Raising a lower bound one three-body moment at a time: one B–C σ bond and one B–N π bond of the molecule CH₆BN (SMILES CBN)

The molecule CH₆BN (SMILES CBN). Bond lengths in Å: C–B 1.58; B–N 1.38. We keep 4 electrons in 4 localized RHF/cc-pVDZ orbitals, and freeze the other 20. Filled in the mean field: 1 = σ(C–B), 2 = π(B–N). Empty: 3 = π*(B–N), 4 = σ*(C–B).

Let a_p and b_p remove an up and a down electron from orbital p, and E_pq = a_p†a_q + b_p†b_q. Then H = Σ h_pq E_pq + ½ Σ (pq|rs) (E_pq E_rs − δ_qr E_ps) is defined by these rounded integrals, with h_pq = h_qp and (pq|rs) = (qp|rs) = (rs|pq). Any others are set to zero. That can drop small repulsion integrals, apart from their mean field, which we add to h. With that and the rounding, this H is only a model of the active space. Energies are in millihartree.
h11 = −1815, h22 = −1540, h33 = −1190, h44 = −924, h14 = 44, h23 = 17
(11|11) = 663, (11|22) = 271, (11|33) = 393, (11|44) = 580, (22|22) = 571, (22|33) = 389, (22|44) = 289, (33|33) = 466, (33|44) = 408, (44|44) = 558
(12|12) = 3, (13|13) = 22, (14|14) = 128, (23|23) = 78, (24|24) = 4, (34|34) = 30
(11|14) = 41, (11|23) = 48, (22|14) = −44, (22|23) = −106, (33|14) = −73, (33|23) = 23, (44|14) = 21, (44|23) = 47
(12|13) = 7, (12|24) = −3, (12|34) = −8, (13|24) = −8, (13|34) = −24, (14|23) = −13, (24|34) = 9

E₀ is the lowest energy of this finite-basis H for N↑ = 2 up and N↓ = 2 down electrons. Write u_p = a_p†a_p and d_p = b_p†b_p for the occupations. ⟨H⟩ is linear in the moments, the expectation values of normal-ordered products, which make up the reduced density matrices (RDMs). As H is real, we can take the state to be real, so that a product and its adjoint have the same moment. We also average every state over exchanging up and down, so that ⟨d1⟩ = ⟨u1⟩ and so on. Minimizing ⟨H⟩ over all values of the moments that meet a chosen set of necessary conditions is a semidefinite program, and gives a lower bound (the variational 2-RDM method, or bootstrap).

The N-representability conditions that we impose are:
- Sum rules: ⟨(N↑ − 2)X⟩ = ⟨(N↓ − 2)X⟩ = 0, where X is 1, a_p†a_q or b_p†b_q.
- Products of occupations have the moments of some probability distribution over determinants. Any other moment has the box bounds ±0.5.
- The square O†O has ⟨O†O⟩ ≥ 0 for every real combination O of the operators in a chosen basis, so that their moment matrix ⟨A†B⟩ is positive semidefinite. It has a block for each way of changing N↑ and N↓, up to exchanging them: a†a (with b†b and 1), a†b, aa, ba, a†a†, a†b†, a and a†. Complete blocks give the P (pair), Q (hole pair) and G (particle–hole) conditions.

This H is small enough to diagonalize, so we do that first. To make a trial state, we take the main kets of the exact lowest state, and optimize and round their amplitudes. This trial state, which we don't normalize, gives an upper bound. In its kets, pq creates the singlet pair a_p†b_q† + a_q†b_p†, and pp creates a_p†b_p†.
ψ = 100|11 22⟩ − 8|11 33⟩ − 7|22 44⟩ + 2|11 23⟩ − |12 34⟩ − |22 33⟩
Its energy is U ≈ −4414.079, and its correlation energy, counted from its first ket, is 16.1. The orbitals hold 1.99, 1.99, 0.01 and 0.01 electrons. By the gap we mean U minus the lower bound, and by a gain or loss a rise or fall of the lower bound.

Let T be a product that moves one or two electrons, and let Π project on a pattern of occupations of some spin orbitals that T leaves alone, its spectators. The Cauchy–Schwarz inequality gives |⟨ΠT⟩| ≤ √(⟨ΠT†T⟩⟨ΠTT†⟩), which is the condition from a 2×2 moment matrix. For T = a1†a2, say, T†T = u2(1 − u1) and TT† = u1(1 − u2). So the right side has the probabilities of the determinants that ΠT acts on and leads to, and our distribution gives both. With one spectator for a T that moves two electrons, or two for a T that moves one, the left sides for all the patterns share a single new three-body moment z: the average of T times the spectators' occupations. Each confines z to an interval, and if the intervals don't meet, the minimizer is ruled out.

We start with these operators in the basis:
Complete blocks: a†a†, a†b†
We also impose all these inequalities whose left sides have only one- and two-body moments: those with no spectator, and with one for a T that moves one electron, leaving out any whose ΠT vanishes on every determinant. The bound is then −4420.59.

At each step we add one three-body moment with its inequalities. A candidate's conflict is the highest lower end of its intervals minus the lowest upper end, which is never positive in a true state. We work it out for every new moment whose patterns can all occur. Where it is positive, we shortlist the moments with the largest conflicts, the best by a cheap score that uses ψ, and a few at random. We try each candidate by solving again, and keep the best. Those that we show or work through are picked afterwards: the winner, and a random sample of the others. Choices are made before rounding, and ties or very near ties are broken arbitrarily. Gains, losses and computed bounds follow from the rounded gaps, so a very small gain or loss shows as zero. Moments, matrix entries, weights and other diagnostics are each rounded from unrounded values, so they can disagree in the last digits, or show as zero when small. Numbers are computed in floating point unless they are called proved. Proved bounds are rounded outwards, and the windows between them come from the printed numbers, as do percentages. By the minimizer we mean the optimal moments, taken near their analytic centre if they aren't unique.

Step 1. The gap is 6.51. We try 14 candidates, and show 9.
The off-diagonal moments that lower the minimizer's energy most, relative to ψ, are ⟨a1†b1†b4a4⟩ = −0.089 (−0.069 in ψ; coefficient 256 in ⟨H⟩, counting every term with this moment), ⟨d2a2†a3⟩ = 0.030 (0.020 in ψ; coefficient −424 in ⟨H⟩), ⟨a1†b2†b3a4⟩ = 0.09 (0.01 in ψ; coefficient −52 in ⟨H⟩) and ⟨a2†b2†b3a3⟩ = −0.096 (−0.079 in ψ; coefficient 156 in ⟨H⟩).
The minimizer's likeliest determinants, leaving out mirror images, have these probabilities (and in ψ): u1u2d1d2 0.99 (0.99), u3u4d3d4 0.0071 (0.0000), u1u3d1d3 0.0022 (0.0063), u2u4d2d4 0.0006 (0.0048), u1u2d1d3 0.0006 (0.0004), u2u3d2d3 0.0002 (0.0001).
(a) Take T = a1†b1†b2a2 and z = ⟨u3T⟩. The minimizer has ⟨T⟩ = 0.00134 (0.0008 in ψ; coefficient 6 in ⟨H⟩).
For u3 = 1, |z| ≤ √(0.000221 × 0.00220) = 0.00070.
For u3 = 0, |⟨T⟩ − z| ≤ √(0.00060 × 0) = 0.00000, so 0.00134 ≤ z ≤ 0.00134.
The conflict is 0.00064, and adding z gains 0.08.
(b) Take T = a1†b1†b4a4 and z = ⟨u2T⟩. The minimizer has ⟨T⟩ = −0.089 (−0.069 in ψ; coefficient 256 in ⟨H⟩).
For u2 = 1, |z| ≤ √(0.00075 × 0.99) = 0.027.
For u2 = 0, |⟨T⟩ − z| ≤ √(0.0073 × 0.0028) = 0.005, so −0.094 ≤ z ≤ −0.084.
The conflict is 0.057, and adding z gains 3.32.
Other candidates:
T | spectators | conflict | gain
a1†a4 | u2, d1 | 0.0017 | 0.10
a1†a2†a4a3 | d1 | 0.084 | 1.31
a1†a2†a4a3 | d4 | 0.084 | 1.30
a1†b1†b4a4 | u3 | 0.058 | 3.32
a1†b2†b3a4 | u3 | 0.066 | 1.11
a1†b2†b3a4 | d1 | 0.072 | 1.42
a1†b2†b3a4 | d4 | 0.072 | 1.42
We keep T = a1†b1†b4a4 with spectator u2.

Step 2. The gap is 3.19. We try 17 candidates, and show 10.
(a) Take T = a2†a3 and z = ⟨u1d1T⟩. The minimizer has ⟨T⟩ = 0.02613 (0.018 in ψ; coefficient 68 in ⟨H⟩), ⟨u1T⟩ = 0.02621 (0.018 in ψ; coefficient 164 in ⟨H⟩) and ⟨d1T⟩ = 0.02683 (0.018 in ψ; coefficient 192 in ⟨H⟩).
For u1 = 1 and d1 = 1, |z| ≤ √(0.007559 × 0.9847) = 0.08627.
For u1 = 1 and d1 = 0, |⟨u1T⟩ − z| ≤ √(0.00025 × 0.00000016) = 0.00001, so 0.02620 ≤ z ≤ 0.02622.
For u1 = 0 and d1 = 1, |⟨d1T⟩ − z| ≤ √(0.00025 × 0.00000016) = 0.00001, so 0.02682 ≤ z ≤ 0.02684.
For u1 = 0 and d1 = 0, |⟨T⟩ − ⟨u1T⟩ − ⟨d1T⟩ + z| ≤ √(0.001277 × 0.00596) = 0.00276, so 0.02415 ≤ z ≤ 0.02967.
The conflict is 0.00060, and adding z gains 0.01.
(b) Take T = a2†a3 and z = ⟨d1d3T⟩. The minimizer has ⟨T⟩ = 0.0261 (0.018 in ψ; coefficient 68 in ⟨H⟩), ⟨d1T⟩ = 0.0268 (0.018 in ψ; coefficient 192 in ⟨H⟩) and ⟨d3T⟩ = −0.0002 (−0.0016 in ψ; coefficient 92 in ⟨H⟩).
For d1 = 1 and d3 = 1, |z| ≤ √(0.0073 × 0.00045) = 0.0018.
For d1 = 1 and d3 = 0, |⟨d1T⟩ − z| ≤ √(0.000462 × 0.984) = 0.0213, so 0.0055 ≤ z ≤ 0.0481.
For d1 = 0 and d3 = 1, |⟨d3T⟩ − z| ≤ √(0.0011 × 0.00045) = 0.0007, so −0.0009 ≤ z ≤ 0.0005.
For d1 = 0 and d3 = 0, |⟨T⟩ − ⟨d1T⟩ − ⟨d3T⟩ + z| ≤ √(0.00045 × 0.0055) = 0.0016, so −0.0011 ≤ z ≤ 0.0021.
The conflict is 0.0050, and adding z gains 0.02.
Other candidates:
T | spectators | conflict | gain
a1†a4 | u2, d1 | 0.015 | 0.03
a1†a4 | u3, d1 | 0.015 | 0.03
a1†a4 | u3, d4 | 0.014 | 0.15
a1†a4 | d1, d2 | 0.014 | 0.08
a1†a4 | d1, d3 | 0.017 | 0.26
a1†a4 | d3, d4 | 0.016 | 0.49
a1†b1†b3a3 | u2 | 0.023 | 0.37
a1†b1†b3a3 | u4 | 0.023 | 0.37
We keep T = a1†a4 with spectators d3 and d4.

Step 3. The gap is 2.698. We try 15 candidates, and show 9.
(a) Take T = a2†a3 and z = ⟨d2d4T⟩. The minimizer has ⟨T⟩ = 0.0295 (0.018 in ψ; coefficient 68 in ⟨H⟩), ⟨d2T⟩ = 0.0322 (0.020 in ψ; coefficient −424 in ⟨H⟩) and ⟨d4T⟩ = −0.0027 (0.0000 in ψ; coefficient 188 in ⟨H⟩).
For d2 = 1 and d4 = 1, |z| ≤ √(0.00065 × 0.0055) = 0.0019.
For d2 = 1 and d4 = 0, |⟨d2T⟩ − z| ≤ √(0.000404 × 0.984) = 0.0199, so 0.0123 ≤ z ≤ 0.0521.
For d2 = 0 and d4 = 1, |⟨d4T⟩ − z| ≤ √(0.00062 × 0.00041) = 0.0005, so −0.0032 ≤ z ≤ −0.0022.
For d2 = 0 and d4 = 0, |⟨T⟩ − ⟨d2T⟩ − ⟨d4T⟩ + z| ≤ √(0.0075 × 0.00065) = 0.0022, so −0.0022 ≤ z ≤ 0.0022.
The conflict is 0.0145, and adding z gains 0.155.
(b) Take T = a1†a2†a4a3 and z = ⟨d1T⟩. The minimizer has ⟨T⟩ = −0.0312 (0.000 in ψ; coefficient 20 in ⟨H⟩).
For d1 = 1, |z| ≤ √(0.000173 × 0.985) = 0.0131.
For d1 = 0, |⟨T⟩ − z| ≤ √(0.00085 × 0.000025) = 0.0001, so −0.0313 ≤ z ≤ −0.0311.
The conflict is 0.0180, and adding z gains 0.213.
Other candidates:
T | spectators | conflict | gain
a1†a4 | d1, d4 | 0.0012 | 0.138
a2†a3 | d1, d2 | 0.012 | 0.090
a2†a3 | d1, d3 | 0.010 | 0.058
a1†a2†a4a3 | d4 | 0.018 | 0.211
a1†b2†b3a4 | u2 | 0.0091 | 0.089
a1†b2†b3a4 | u3 | 0.0091 | 0.089
a1†b2†b3a4 | d1 | 0.014 | 0.201
We keep T = a1†a2†a4a3 with spectator d1.

Step 4. The gap is 2.485. We try 15 candidates, and show 7.
The minimizer's likeliest determinants, leaving out mirror images, have these probabilities (and in ψ): u1u2d1d2 0.98 (0.99), u1u3d1d3 0.0071 (0.0063), u2u4d2d4 0.0056 (0.0048), u1u2d1d3 0.0004 (0.0004), u1u3d3d4 0.0004 (0.0000), u2u4d3d4 0.0003 (0.0000), u1u3d2d4 0.0003 (0.0001).
(a) Take T = a1†b2†b3a4 and z = ⟨u2T⟩. The minimizer has ⟨T⟩ = 0.0338 (0.010 in ψ; coefficient −52 in ⟨H⟩).
For u2 = 1, |z| ≤ √(0.000585 × 0.984) = 0.0240.
For u2 = 0, |⟨T⟩ − z| ≤ √(0.00059 × 0.00067) = 0.0006, so 0.0332 ≤ z ≤ 0.0344.
The conflict is 0.0092, and adding z gains 0.115.
(b) Take T = a3†b3†b4a4 and z = ⟨u1T⟩. The minimizer has ⟨T⟩ = −0.0063 (0.001 in ψ; coefficient 60 in ⟨H⟩).
For u1 = 1, |z| ≤ √(0 × 0.0071) = 0.0000.
For u1 = 0, |⟨T⟩ − z| ≤ √(0.0056 × 0.000025) = 0.0004, so −0.0067 ≤ z ≤ −0.0059.
The conflict is 0.0059, and adding z gains 0.302.
Other candidates:
T | spectators | conflict | gain
a2†a3 | d1, d2 | 0.011 | 0.114
a2†a3 | d1, d3 | 0.0089 | 0.079
a2†a3 | d3, d4 | 0.011 | 0.167
a1†b1†b3a3 | u2 | 0.010 | 0.075
a1†b2†b3a4 | d1 | 0.0080 | 0.098
We keep T = a3†b3†b4a4 with spectator u1.

Step 5. The gap is 2.183. We try 14 candidates, and show 7.
(a) Take T = a2†a3 and z = ⟨u4d2T⟩. The minimizer has ⟨T⟩ = 0.0275 (0.018 in ψ; coefficient 68 in ⟨H⟩), ⟨d2T⟩ = 0.0299 (0.020 in ψ; coefficient −424 in ⟨H⟩) and ⟨u4T⟩ = 0.0015 (0.0000 in ψ; coefficient 152 in ⟨H⟩).
For u4 = 1 and d2 = 1, |z| ≤ √(0.00029 × 0.0055) = 0.0013.
For u4 = 1 and d2 = 0, |⟨u4T⟩ − z| ≤ √(0.00065 × 0.00052) = 0.0006, so 0.0009 ≤ z ≤ 0.0021.
For u4 = 0 and d2 = 1, |⟨d2T⟩ − z| ≤ √(0.000616 × 0.985) = 0.0246, so 0.0053 ≤ z ≤ 0.0545.
For u4 = 0 and d2 = 0, |⟨T⟩ − ⟨d2T⟩ − ⟨u4T⟩ + z| ≤ √(0.0070 × 0.00038) = 0.0016, so 0.0023 ≤ z ≤ 0.0055.
The conflict is 0.0040, and adding z gains 0.066.
(b) Take T = a2†a3 and z = ⟨d2d4T⟩. The minimizer has ⟨T⟩ = 0.0275 (0.018 in ψ; coefficient 68 in ⟨H⟩), ⟨d2T⟩ = 0.0299 (0.020 in ψ; coefficient −424 in ⟨H⟩) and ⟨d4T⟩ = −0.0026 (0.0000 in ψ; coefficient 188 in ⟨H⟩).
For d2 = 1 and d4 = 1, |z| ≤ √(0.00052 × 0.0055) = 0.0017.
For d2 = 1 and d4 = 0, |⟨d2T⟩ − z| ≤ √(0.000382 × 0.985) = 0.0194, so 0.0105 ≤ z ≤ 0.0493.
For d2 = 0 and d4 = 1, |⟨d4T⟩ − z| ≤ √(0.00065 × 0.00029) = 0.0004, so −0.0030 ≤ z ≤ −0.0022.
For d2 = 0 and d4 = 0, |⟨T⟩ − ⟨d2T⟩ − ⟨d4T⟩ + z| ≤ √(0.0070 × 0.00062) = 0.0021, so −0.0023 ≤ z ≤ 0.0019.
The conflict is 0.0127, and adding z gains 0.179.
Other candidates:
T | spectators | conflict | gain
a2†a3 | u1, d2 | 0.0040 | 0.066
a1†b1†b3a3 | u4 | 0.0075 | 0.062
a1†b2†b3a4 | u2 | 0.010 | 0.130
a1†b2†b3a4 | u3 | 0.010 | 0.130
a1†b2†b3a4 | d1 | 0.0076 | 0.089
We keep T = a2†a3 with spectators d2 and d4.

Step 6. The gap is 2.004. We try 14 candidates, and show 9.
(a) Take T = a1†b2†b3a4 and z = ⟨u2T⟩. The minimizer has ⟨T⟩ = 0.0335 (0.010 in ψ; coefficient −52 in ⟨H⟩).
For u2 = 1, |z| ≤ √(0.000322 × 0.985) = 0.0178.
For u2 = 0, |⟨T⟩ − z| ≤ √(0.00082 × 0.00066) = 0.0007, so 0.0328 ≤ z ≤ 0.0342.
The conflict is 0.0150, and adding z gains 0.185.
(b) Take T = a1†b3†b2a4 and z = ⟨d4T⟩. The minimizer has ⟨T⟩ = 0.0058 (0.000 in ψ; coefficient −52 in ⟨H⟩).
For d4 = 1, |z| ≤ √(0.0056 × 0.00041) = 0.0015.
For d4 = 0, |⟨T⟩ − z| ≤ √(0.000084 × 0.0065) = 0.0007, so 0.0051 ≤ z ≤ 0.0065.
The conflict is 0.0036, and adding z gains 0.051.
Other candidates:
T | spectators | conflict | gain
a1†a4 | d1, d3 | 0.0012 | 0.015
a1†a2†a4a3 | d2 | 0.0059 | 0.013
a1†b2†b3a4 | u3 | 0.015 | 0.185
a1†b2†b3a4 | d1 | 0.010 | 0.122
a1†b2†b3a4 | d4 | 0.010 | 0.122
a2†b2†b3a3 | u4 | 0.0030 | 0.147
a1†b3†b2a4 | d1 | 0.0035 | 0.051
We keep T = a1†b2†b3a4 with spectator u2.

Step 7. The gap is 1.819. We try 15 candidates, and show 7.
The minimizer's likeliest determinants, leaving out mirror images, have these probabilities (and in ψ): u1u2d1d2 0.98 (0.99), u1u3d1d3 0.0066 (0.0063), u2u4d2d4 0.0054 (0.0048), u1u2d1d3 0.0005 (0.0004), u1u3d2d4 0.0003 (0.0001), u2u4d3d4 0.0002 (0.0000), u3u4d3d4 0.0002 (0.0000).
(a) Take T = a1†a4 and z = ⟨u2d2T⟩. The minimizer has ⟨T⟩ = −0.00856 (0.000 in ψ; coefficient 176 in ⟨H⟩), ⟨u2T⟩ = −0.01075 (0.000 in ψ; coefficient −164 in ⟨H⟩) and ⟨d2T⟩ = −0.00896 (0.000 in ψ; coefficient −176 in ⟨H⟩).
For u2 = 1 and d2 = 1, |z| ≤ √(0.005426 × 0.9849) = 0.07310.
For u2 = 1 and d2 = 0, |⟨u2T⟩ − z| ≤ √(0.000567 × 0.00062) = 0.00059, so −0.01134 ≤ z ≤ −0.01016.
For u2 = 0 and d2 = 1, |⟨d2T⟩ − z| ≤ √(0.000326 × 0.00087) = 0.00053, so −0.00949 ≤ z ≤ −0.00843.
For u2 = 0 and d2 = 0, |⟨T⟩ − ⟨u2T⟩ − ⟨d2T⟩ + z| ≤ √(0.000384 × 0.00676) = 0.00161, so −0.01276 ≤ z ≤ −0.00954.
The conflict is 0.00067, and adding z gains 0.021.
(b) Take T = a1†a4 and z = ⟨d1d4T⟩. The minimizer has ⟨T⟩ = −0.00856 (0.000 in ψ; coefficient 176 in ⟨H⟩), ⟨d1T⟩ = −0.00913 (0.000 in ψ; coefficient 164 in ⟨H⟩) and ⟨d4T⟩ = −0.00111 (0.0000 in ψ; coefficient 84 in ⟨H⟩).
For d1 = 1 and d4 = 1, |z| ≤ √(0 × 0) = 0.00000.
For d1 = 1 and d4 = 0, |⟨d1T⟩ − z| ≤ √(0.0005419 × 0.9926) = 0.02319, so −0.03232 ≤ z ≤ 0.01406.
For d1 = 0 and d4 = 1, |⟨d4T⟩ − z| ≤ √(0.00615 × 0.000542) = 0.00183, so −0.00294 ≤ z ≤ 0.00072.
For d1 = 0 and d4 = 0, |⟨T⟩ − ⟨d1T⟩ − ⟨d4T⟩ + z| ≤ √(0.0000094 × 0) = 0.00000, so −0.00168 ≤ z ≤ −0.00168.
The conflict is 0.00168, and adding z gains 0.274.
Other candidates:
T | spectators | conflict | gain
a1†a4 | d2, d3 | 0.0017 | 0.274
a1†b1†b2a2 | u3 | 0.00090 | 0.052
a1†b1†b3a3 | u2 | 0.0086 | 0.108
a1†b2†b4a3 | u2 | 0.0083 | 0.033
a1†b3†b2a4 | d4 | 0.0041 | 0.079
We keep T = a1†a4 with spectators d1 and d4.

Step 8. The gap is 1.545. We try 14 candidates, and show 10.
(a) Take T = a1†b2†b4a3 and z = ⟨u4T⟩. The minimizer has ⟨T⟩ = 0.0123 (0.0099 in ψ; coefficient −32 in ⟨H⟩).
For u4 = 1, |z| ≤ √(0.00036 × 0) = 0.0000.
For u4 = 0, |⟨T⟩ − z| ≤ √(0.0000043 × 0.99) = 0.0021, so 0.0102 ≤ z ≤ 0.0144.
The conflict is 0.0102, and adding z gains 0.050.
(b) Take T = a2†b3†b4a4 and z = ⟨d2T⟩. The minimizer has ⟨T⟩ = −0.00047 (0.0000 in ψ; coefficient 36 in ⟨H⟩).
For d2 = 1, |z| ≤ √(0.00030 × 0.000033) = 0.00010.
For d2 = 0, |⟨T⟩ − z| ≤ √(0.000011 × 0.00068) = 0.00009, so −0.00056 ≤ z ≤ −0.00038.
The conflict is 0.00028, and adding z gains 0.001.
Other candidates:
T | spectators | conflict | gain
a2†a3 | u1, d4 | 0.0035 | 0.148
a2†a3 | u4, d4 | 0.0035 | 0.148
a1†a3†a4a2 | d1 | 0.0045 | 0.099
a1†b1†b3a3 | u2 | 0.014 | 0.228
a1†b2†b4a3 | u2 | 0.010 | 0.050
a1†b2†b4a3 | d1 | 0.012 | 0.133
a1†b2†b4a3 | d3 | 0.012 | 0.133
a1†b3†b2a4 | d4 | 0.0042 | 0.082
We keep T = a1†b1†b3a3 with spectator u2.

Step 9. The gap is 1.317. We try 13 candidates, and show 9.
(a) Take T = a2†a3 and z = ⟨u1d4T⟩. The minimizer has ⟨T⟩ = 0.0228 (0.018 in ψ; coefficient 68 in ⟨H⟩), ⟨u1T⟩ = 0.0215 (0.0182 in ψ; coefficient 164 in ⟨H⟩) and ⟨d4T⟩ = −0.0015 (0.0000 in ψ; coefficient 188 in ⟨H⟩).
For u1 = 1 and d4 = 1, |z| ≤ √(0.00024 × 0.0000035) = 0.0000.
For u1 = 1 and d4 = 0, |⟨u1T⟩ − z| ≤ √(0.007318 × 0.986) = 0.0849, so −0.0634 ≤ z ≤ 0.1064.
For u1 = 0 and d4 = 1, |⟨d4T⟩ − z| ≤ √(0.00029 × 0.0056) = 0.0013, so −0.0028 ≤ z ≤ −0.0002.
For u1 = 0 and d4 = 0, |⟨T⟩ − ⟨u1T⟩ − ⟨d4T⟩ + z| ≤ √(0.00019 × 0.000057) = 0.0001, so −0.0029 ≤ z ≤ −0.0027.
The conflict is 0.0027, and adding z gains 0.097.
(b) Take T = a1†b3†b2a4 and z = ⟨d1T⟩. The minimizer has ⟨T⟩ = 0.0057 (0.000 in ψ; coefficient −52 in ⟨H⟩).
For d1 = 1, |z| ≤ √(0.0000035 × 0.0072) = 0.0002.
For d1 = 0, |⟨T⟩ − z| ≤ √(0.0056 × 0.00019) = 0.0010, so 0.0047 ≤ z ≤ 0.0067.
The conflict is 0.0045, and adding z gains 0.101.
Other candidates:
T | spectators | conflict | gain
a1†a3†a4a2 | d1 | 0.0043 | 0.090
a1†a3†a4a2 | d4 | 0.0045 | 0.094
a1†b2†b4a3 | u2 | 0.0060 | 0.013
a1†b2†b4a3 | u4 | 0.0060 | 0.013
a1†b2†b4a3 | d1 | 0.0081 | 0.017
a1†b2†b4a3 | d3 | 0.0081 | 0.017
a1†b3†b2a4 | u3 | 0.0027 | 0.043
We keep T = a1†b3†b2a4 with spectator d1.

Step 10. The gap is 1.216. We try 13 candidates, and show 11.
The minimizer's likeliest determinants, leaving out mirror images, have these probabilities (and in ψ): u1u2d1d2 0.99 (0.99), u1u3d1d3 0.0066 (0.0063), u2u4d2d4 0.0053 (0.0048), u1u2d1d3 0.0006 (0.0004), u2u3d2d3 0.0003 (0.0001), u2u4d3d4 0.0003 (0.0000).
(a) Take T = a1†a4 and z = ⟨u3d1T⟩. The minimizer has ⟨T⟩ = −0.0042 (0.000 in ψ; coefficient 176 in ⟨H⟩), ⟨d1T⟩ = −0.0047 (0.000 in ψ; coefficient 164 in ⟨H⟩) and ⟨u3T⟩ = 0.0018 (0.0000 in ψ; coefficient −196 in ⟨H⟩).
For u3 = 1 and d1 = 1, |z| ≤ √(0.00021 × 0.0071) = 0.0012.
For u3 = 1 and d1 = 0, |⟨u3T⟩ − z| ≤ √(0.00034 × 0.00027) = 0.0003, so 0.0015 ≤ z ≤ 0.0021.
For u3 = 0 and d1 = 1, |⟨d1T⟩ − z| ≤ √(0.0000092 × 0.99) = 0.0030, so −0.0077 ≤ z ≤ −0.0017.
For u3 = 0 and d1 = 0, |⟨T⟩ − ⟨d1T⟩ − ⟨u3T⟩ + z| ≤ √(0.0055 × 0.000035) = 0.0004, so 0.0009 ≤ z ≤ 0.0017.
The conflict is 0.0032, and adding z gains 0.011.
(b) Take T = a1†a4 and z = ⟨u3d4T⟩. The minimizer has ⟨T⟩ = −0.0042 (0.000 in ψ; coefficient 176 in ⟨H⟩), ⟨u3T⟩ = 0.0018 (0.0000 in ψ; coefficient −196 in ⟨H⟩) and ⟨d4T⟩ = 0.0005 (0.0000 in ψ; coefficient 84 in ⟨H⟩).
For u3 = 1 and d4 = 1, |z| ≤ √(0.00033 × 0.00018) = 0.0002.
For u3 = 1 and d4 = 0, |⟨u3T⟩ − z| ≤ √(0.00022 × 0.0072) = 0.0013, so 0.0005 ≤ z ≤ 0.0031.
For u3 = 0 and d4 = 1, |⟨d4T⟩ − z| ≤ √(0.0055 × 0.000035) = 0.0004, so 0.0001 ≤ z ≤ 0.0009.
For u3 = 0 and d4 = 0, |⟨T⟩ − ⟨u3T⟩ − ⟨d4T⟩ + z| ≤ √(0.0000092 × 0.99) = 0.0030, so 0.0035 ≤ z ≤ 0.0095.
The conflict is 0.0033, and adding z gains 0.012.
Other candidates:
T | spectators | conflict | gain
a1†a4 | u2, d4 | 0.0033 | 0.012
a1†a3†a4a2 | d1 | 0.0045 | 0.094
a1†b2†b4a3 | u2 | 0.0066 | 0.021
a1†b2†b4a3 | u4 | 0.0066 | 0.021
a1†b2†b4a3 | d1 | 0.0094 | 0.027
a1†b2†b4a3 | d3 | 0.0094 | 0.027
a1†b3†b4a2 | u3 | 0.0044 | 0.108
a1†b3†b4a2 | u4 | 0.0044 | 0.108
a1†b3†b4a2 | d1 | 0.0037 | 0.097
We keep T = a1†b3†b4a2 with spectator u3.

Step 11. The gap is 1.108. We try 13 candidates, and show 10.
(a) Take T = a2†a3 and z = ⟨u1d4T⟩. The minimizer has ⟨T⟩ = 0.0227 (0.018 in ψ; coefficient 68 in ⟨H⟩), ⟨u1T⟩ = 0.0215 (0.0182 in ψ; coefficient 164 in ⟨H⟩) and ⟨d4T⟩ = −0.0014 (0.0000 in ψ; coefficient 188 in ⟨H⟩).
For u1 = 1 and d4 = 1, |z| ≤ √(0.00022 × 0.000039) = 0.0001.
For u1 = 1 and d4 = 0, |⟨u1T⟩ − z| ≤ √(0.006986 × 0.986) = 0.0830, so −0.0615 ≤ z ≤ 0.1045.
For u1 = 0 and d4 = 1, |⟨d4T⟩ − z| ≤ √(0.00031 × 0.0055) = 0.0013, so −0.0027 ≤ z ≤ −0.0001.
For u1 = 0 and d4 = 0, |⟨T⟩ − ⟨u1T⟩ − ⟨d4T⟩ + z| ≤ √(0.00026 × 0.0000086) = 0.0000, so −0.0026 ≤ z ≤ −0.0026.
The conflict is 0.0025, and adding z gains 0.097.
(b) Take T = a1†b2†b4a3 and z = ⟨u4T⟩. The minimizer has ⟨T⟩ = 0.0095 (0.0099 in ψ; coefficient −32 in ⟨H⟩).
For u4 = 1, |z| ≤ √(0.000058 × 0.000028) = 0.0000.
For u4 = 0, |⟨T⟩ − z| ≤ √(0.0000333 × 0.99) = 0.0057, so 0.0038 ≤ z ≤ 0.0152.
The conflict is 0.0038, and adding z gains 0.009.
Other candidates:
T | spectators | conflict | gain
a1†a4 | u2, d4 | 0.0035 | 0.008
a1†a4 | u3, d1 | 0.0035 | 0.007
a1†a4 | u3, d4 | 0.0035 | 0.008
a2†a3 | u4, d4 | 0.0025 | 0.097
a1†a3†a4a2 | d1 | 0.0044 | 0.092
a1†b2†b4a3 | u2 | 0.0037 | 0.009
a1†b2†b4a3 | d1 | 0.0042 | 0.011
a2†b2†b3a3 | u1 | 0.00067 | 0.026
We keep T = a2†a3 with spectators u1 and d4.

Step 12. The gap is 1.011. We try 14 candidates, and show 9.
(a) Take T = a1†a4 and z = ⟨u3d4T⟩. The minimizer has ⟨T⟩ = −0.0057 (0.000 in ψ; coefficient 176 in ⟨H⟩), ⟨u3T⟩ = 0.0012 (0.0000 in ψ; coefficient −196 in ⟨H⟩) and ⟨d4T⟩ = 0.0006 (0.0000 in ψ; coefficient 84 in ⟨H⟩).
For u3 = 1 and d4 = 1, |z| ≤ √(0.00026 × 0.00021) = 0.0002.
For u3 = 1 and d4 = 0, |⟨u3T⟩ − z| ≤ √(0.00025 × 0.0070) = 0.0013, so −0.0001 ≤ z ≤ 0.0025.
For u3 = 0 and d4 = 1, |⟨d4T⟩ − z| ≤ √(0.0054 × 0.000057) = 0.0006, so 0.0000 ≤ z ≤ 0.0012.
For u3 = 0 and d4 = 0, |⟨T⟩ − ⟨u3T⟩ − ⟨d4T⟩ + z| ≤ √(0.0000188 × 0.99) = 0.0043, so 0.0032 ≤ z ≤ 0.0118.
The conflict is 0.0030, and adding z gains 0.001.
(b) Take T = a1†b2†b4a3 and z = ⟨u4T⟩. The minimizer has ⟨T⟩ = 0.0098 (0.009876 in ψ; coefficient −32 in ⟨H⟩).
For u4 = 1, |z| ≤ √(0.000063 × 0.000031) = 0.0000.
For u4 = 0, |⟨T⟩ − z| ≤ √(0.0000356 × 0.99) = 0.0059, so 0.0039 ≤ z ≤ 0.0157.
The conflict is 0.0039, and adding z gains 0.010.
Other candidates:
T | spectators | conflict | gain
a1†a4 | u2, d4 | 0.0029 | 0.001
a1†a4 | u3, d1 | 0.0029 | 0.001
a2†a3 | u1, d2 | 0.00072 | 0.001
a2†a3 | u4, d2 | 0.00072 | 0.001
a1†a3†a4a2 | d4 | 0.0042 | 0.045
a1†b2†b4a3 | u2 | 0.0039 | 0.010
a1†b2†b4a3 | d3 | 0.0043 | 0.010
We keep T = a1†a3†a4a2 with spectator d4.

Step 13. The gap is 0.966. We try 12 candidates, and show 9.
The minimizer's likeliest determinants, leaving out mirror images, have these probabilities (and in ψ): u1u2d1d2 0.99 (0.99), u1u3d1d3 0.0062 (0.0063), u2u4d2d4 0.0052 (0.0048), u1u2d1d3 0.0005 (0.0004), u2u3d2d3 0.0003 (0.0001), u1u3d3d4 0.0002 (0.0000).
(a) Take T = a2†a3 and z = ⟨d1d4T⟩. The minimizer has ⟨T⟩ = 0.02255 (0.018 in ψ; coefficient 68 in ⟨H⟩), ⟨d1T⟩ = 0.02218 (0.018 in ψ; coefficient 192 in ⟨H⟩) and ⟨d4T⟩ = −0.00091 (0.0000 in ψ; coefficient 188 in ⟨H⟩).
For d1 = 1 and d4 = 1, |z| ≤ √(0 × 0) = 0.00000.
For d1 = 1 and d4 = 0, |⟨d1T⟩ − z| ≤ √(0.007017 × 0.9866) = 0.08320, so −0.06102 ≤ z ≤ 0.10538.
For d1 = 0 and d4 = 1, |⟨d4T⟩ − z| ≤ √(0.000525 × 0.00543) = 0.00169, so −0.00260 ≤ z ≤ 0.00078.
For d1 = 0 and d4 = 0, |⟨T⟩ − ⟨d1T⟩ − ⟨d4T⟩ + z| ≤ √(0.000057 × 0) = 0.00000, so −0.00128 ≤ z ≤ −0.00128.
The conflict is 0.00128, and adding z gains 0.025.
(b) Take T = a2†b2†b3a3 and z = ⟨u4T⟩. The minimizer has ⟨T⟩ = −0.08161 (−0.0790 in ψ; coefficient 156 in ⟨H⟩).
For u4 = 1, |z| ≤ √(0.000287 × 0.00519) = 0.00122.
For u4 = 0, |⟨T⟩ − z| ≤ √(0.006434 × 0.9860) = 0.07965, so −0.16126 ≤ z ≤ −0.00196.
The conflict is 0.00074, and adding z gains 0.024.
Other candidates:
T | spectators | conflict | gain
a2†a3 | u1, d1 | 0.00079 | 0.009
a2†a3 | u4, d1 | 0.00079 | 0.009
a1†a2†a4a3 | d2 | 0.00038 | 0.000
a1†b2†b4a3 | u2 | 0.0047 | 0.013
a1†b2†b4a3 | d1 | 0.0051 | 0.014
a1†b2†b4a3 | d3 | 0.0051 | 0.014
a2†b2†b3a3 | u1 | 0.00074 | 0.024
We keep T = a2†a3 with spectators d1 and d4.

Step 14. The gap is 0.941. We try 11 candidates, and show 9.
(a) Take T = a2†a3 and z = ⟨u1d3T⟩. The minimizer has ⟨T⟩ = 0.02314 (0.018 in ψ; coefficient 68 in ⟨H⟩), ⟨u1T⟩ = 0.02267 (0.018 in ψ; coefficient 164 in ⟨H⟩) and ⟨d3T⟩ = −0.00209 (−0.0016 in ψ; coefficient 92 in ⟨H⟩).
For u1 = 1 and d3 = 1, |z| ≤ √(0.00658 × 0.000562) = 0.00192.
For u1 = 1 and d3 = 0, |⟨u1T⟩ − z| ≤ √(0.0005660 × 0.9860) = 0.02362, so −0.00095 ≤ z ≤ 0.04629.
For u1 = 0 and d3 = 1, |⟨d3T⟩ − z| ≤ √(0.00027 × 0.000243) = 0.00026, so −0.00235 ≤ z ≤ −0.00183.
For u1 = 0 and d3 = 0, |⟨T⟩ − ⟨u1T⟩ − ⟨d3T⟩ + z| ≤ √(0.000240 × 0.00517) = 0.00111, so −0.00367 ≤ z ≤ −0.00145.
The conflict is 0.00088, and adding z gains 0.001.
(b) Take T = a2†b2†b3a3 and z = ⟨u1T⟩. The minimizer has ⟨T⟩ = −0.08204 (−0.0790 in ψ; coefficient 156 in ⟨H⟩).
For u1 = 1, |z| ≤ √(0.006526 × 0.9860) = 0.08022.
For u1 = 0, |⟨T⟩ − z| ≤ √(0.000267 × 0.00517) = 0.00117, so −0.08321 ≤ z ≤ −0.08087.
The conflict is 0.00065, and adding z gains 0.021.
Other candidates:
T | spectators | conflict | gain
a2†a3 | d1, d2 | 0.0012 | 0.005
a2†a3 | d1, d3 | 0.0012 | 0.005
a2†a3 | d3, d4 | 0.0012 | 0.005
a1†b2†b4a3 | u2 | 0.0047 | 0.013
a1†b2†b4a3 | u4 | 0.0047 | 0.013
a1†b2†b4a3 | d1 | 0.0051 | 0.013
a1†b2†b4a3 | d3 | 0.0051 | 0.013
We keep T = a2†b2†b3a3 with spectator u1.

With 14 three-body moments, the bound is −4414.999 and the gap is 0.920. We stop here to keep the program small. This is what each of the earlier moments is now worth:
T | spectators | gain when added | loss if removed now
a1†b1†b4a4 | u2 | 3.32 | 0.608
a1†a4 | d3, d4 | 0.49 | 0.028
a1†a2†a4a3 | d1 | 0.213 | 0.136
a3†b3†b4a4 | u1 | 0.302 | 0.276
a2†a3 | d2, d4 | 0.179 | 0.168
a1†b2†b3a4 | u2 | 0.185 | 0.113
a1†a4 | d1, d4 | 0.274 | 0.497
a1†b1†b3a3 | u2 | 0.228 | 0.112
a1†b3†b2a4 | d1 | 0.101 | 0.200
a1†b3†b4a2 | u3 | 0.108 | 0.109
a2†a3 | u1, d4 | 0.097 | 0.000
a1†a3†a4a2 | d4 | 0.045 | 0.070
a2†a3 | d1, d4 | 0.025 | 0.022
Adding all the 226 other such moments whose patterns can all occur would leave a gap of 0.870.
For comparison, complete P, Q and G conditions with our distribution over determinants but none of these inequalities would leave a gap of 0.812. Adding the T1 and T2 conditions as well, ⟨O†O + OO†⟩ ≥ 0 for every cubic O, would leave 0.170.

The sum-of-squares certificate for the conditions that we chose, rounded to rational numbers and verified in exact arithmetic, proves E₀ ≥ −4414.999.

With the trial state, we have proved −4414.999 ≤ E₀ ≤ −4414.078, a window of 0.921, or 5.7% of ψ's correlation energy. Our earlier diagonalization gave E₀ ≈ −4414.249, so the lower bound is off by 0.750 and the upper by 0.171.